Nucleation of superconductivity in a film in a reversing magnetic field

The linearized Ginzburg–Landau operator H = −∂²/∂x² + (−i∂/∂y − A(x))² + V(x) acts in the continuum strip, with ∂ψ/∂x = 0 at x = 0 and ∂ψ/∂x = 0 at x = 2. The field B = A′ is 2 for 0 < x < 1 and −1 for 1 < x < 2, and A(0) = 0. V is −0.5 for 0 < x < 1, and otherwise 0. Enclose E, the bottom of the spectrum.

Bounds are rounded outwards (lower ones down, upper ones up), and the least values of G and the parabolas' minima are rounded down. Gaps come from the printed numbers.

Here A = 2x and −x + 3 in turn. For ψ = e^(iky)f(x), the potential for f is (A − k)² + V, with lowest level E(k).

From above, take f = 1 on 0 < x < 2. It has ∫f′² = 0.
x | ∫f² | ∫Af² | ∫A²f²
0 to 1 | 1 | 1 | 4/3
1 to 2 | 1 | 3/2 | 7/3
The best k is ⟨A⟩ ≈ 1.2500, with energy 0 + 1.8333 − 1.5625 − 0.2500 (the last from V), so E ≤ 0.021.

At k = 1.2, for any continuous F, expanding ∫(f′ + Ff)² ≥ 0 bounds E(k) by the least of G = F′ − F² + (A − 1.2)² + V.
x | F | G | least
0 to 0.25 | −0.12x | 0.82 − 4.8x + 3.9856x² | −0.131
0.25 to 0.5 | −0.11 + 0.32x | 1.2479 − 4.7296x + 3.8976x² | −0.143
0.5 to 0.75 | −0.13 + 0.36x | 1.2831 − 4.7064x + 3.8704x² | −0.148
0.75 to 1 | −0.07 + 0.28x | 1.2151 − 4.7608x + 3.9216x² | −0.150
1 to 1.25 | 0.65 − 0.44x | 2.3775 − 3.028x + 0.8064x² | −0.148
1.25 to 1.5 | 0.35 − 0.2x | 2.9175 − 3.46x + 0.96x² | −0.113
1.5 to 1.75 | 0.23 − 0.12x | 3.0671 − 3.5448x + 0.9856x² | −0.118
1.75 to 2 | 0.23 − 0.12x | 3.0671 − 3.5448x + 0.9856x² | −0.121
The boundary terms have the right sign, as F(0) = 0 ≥ 0 and F(2) = −0.01 ≤ 0, so E(1.2) ≥ −0.150, against an uncertified estimate of 0.018.

A ranges from 0 to 2, and beyond those k the potential only rises. In between, E(k) − k² is a minimum of functions linear in k, so it's concave and lies above its chords. Fine step potentials bound E(k) at each node:
k | E(k) ≥ | parabola below E back to the last node (rounded) | its minimum
0 | 1.195 | – | –
1 | 0.065 | k² − 2.1300k + 1.1950 | 0.065 at 1
1.2 | 0.017 | k² − 2.4400k + 1.5050 | 0.017 at 1.2
1.4 | 0.034 | k² − 2.5150k + 1.5950 | 0.013 at 1.26
2 | 0.486 | k² − 2.6467k + 1.7793 | 0.034 at 1.4
The weakest stretch, 1.2 to 1.4, gives E ≥ 0.013.

Finite elements at k = 1.249 give E ≤ 0.01603. Adding nodes where the bound is weakest, with each E(k) bounded to five places:
nodes | weakest k | lower | gap/max abs(B) | seconds
2 | 1.18 | −0.20 | 0.11 | 0.05
4 | 1.31 | 0.0063 | 0.0049 | 0.08
7 | 1.24 | 0.01589 | 7.0e-5 | 0.1
With 7 nodes, the parabolas stay above the unrounded upper bound outside [1.2, 1.4], so any minimizing k lies there.

At k = 1.249, ⟨x⟩ ≈ 0.99, ⟨(A − k)²⟩ ≈ 0.269 and E″ ≈ 1.6, and the regions hold 0.5162 and 0.4838 of the state (uncertified).